A stack of two layers of electrons

Fermions with the Coulomb interaction fill parallel planes, each with density 1/(πr_s²) and a neutralizing background in that plane, with no tunnelling. In Hartree units, we bound the ground-state energy per particle, ε, for d = 1.5, 4 and 10.

Layer | Height z | Charge | r_s | Flavours | Principal masses
1 | 0 | −1 | 5 | 6 | 1, 9
2 | d | −1 | 5 | 4 | 2

Bounds on ε are rounded outwards (lower ones down, upper ones up). Gaps and the trial's gain come from the printed numbers.

A layer with ν flavours has kinetic energy at least t = 1/(ν m r_s²), and its Fermi sea has the exchange energy −8/(3π√ν r_s), with m the masses' geometric mean and exchange reduced by the ellipse. From above, each layer is independently a sea, a polarized sea or a crystal (a polarized determinant of Gaussians on a triangular lattice). Let x be its share of the particles.

Layer | Share x | t | Exchange | Best state | Kinetic | Potential
1 | 1/2 | 0.00222 | −0.0644 | crystal | 0.0319 | −0.1887
2 | 1/2 | 0.00500 | −0.0849 | crystal | 0.0346 | −0.1948
So Σxt = 0.00361 and ε ≤ −0.158.

From below (Onsager, Lieb–Narnhofer), smear each charge of layer i, and its background, over a ball of radius Rᵢ, and let zᵢⱼ be the layers' distances. By Newton's theorem that can only lower repulsion. The smeared energy is positive, once the self-energies 3x/(5R) are added. A sheet's potential is −2πn|z|, so unsmearing the backgrounds costs xᵢ⟨|zᵢⱼ + h − h′| − zᵢⱼ⟩/r_s,j² for each ordered pair of layers, h and h′ being heights in their balls. Within a layer that's 18xR/(35r_s²). For hollow shells 3/5 and 18/35 become 1/2 and 2/3.

d = 1.5 | 1 | 2
R | 4 | 4
R/r_s | 0.80 | 0.80
self-energy | 0.07500 | 0.07500
own background | 0.04114 | 0.04114
The overlap 1–2 (4 + 4 > 1.5) costs 0.03543. So ε ≥ 0.00361 − 0.15000 − 0.08228 − 0.03543, which certifies −0.265.

d = 4 | 1 | 2
R | 4.6 | 4.6
R/r_s | 0.92 | 0.92
self-energy | 0.06522 | 0.06522
own background | 0.04731 | 0.04731
The overlap 1–2 (4.6 + 4.6 > 4) costs 0.00833. So ε ≥ 0.00361 − 0.13044 − 0.09462 − 0.00833, which certifies −0.230.

d = 10 | 1 | 2
R | 5.4 | 5.4
R/r_s | 1.1 | 1.1
self-energy | 0.05556 | 0.05556
own background | 0.05554 | 0.05554
The overlap 1–2 costs less than 0.00001. So ε ≥ 0.00361 − 0.11112 − 0.11108 − 0.00001, which certifies −0.219.

ε ≥ | d = 1.5 | d = 4 | d = 10
equal shells | −0.277 (R = 3.2) | −0.240 (R = 3.6) | −0.228 (R = 4.3)
unequal shells | −0.277 | −0.240 | −0.228
unequal balls | −0.265 | −0.230 | −0.219
best gap/0.162, the trial's gain over Σxt | 66% | 44% | 38%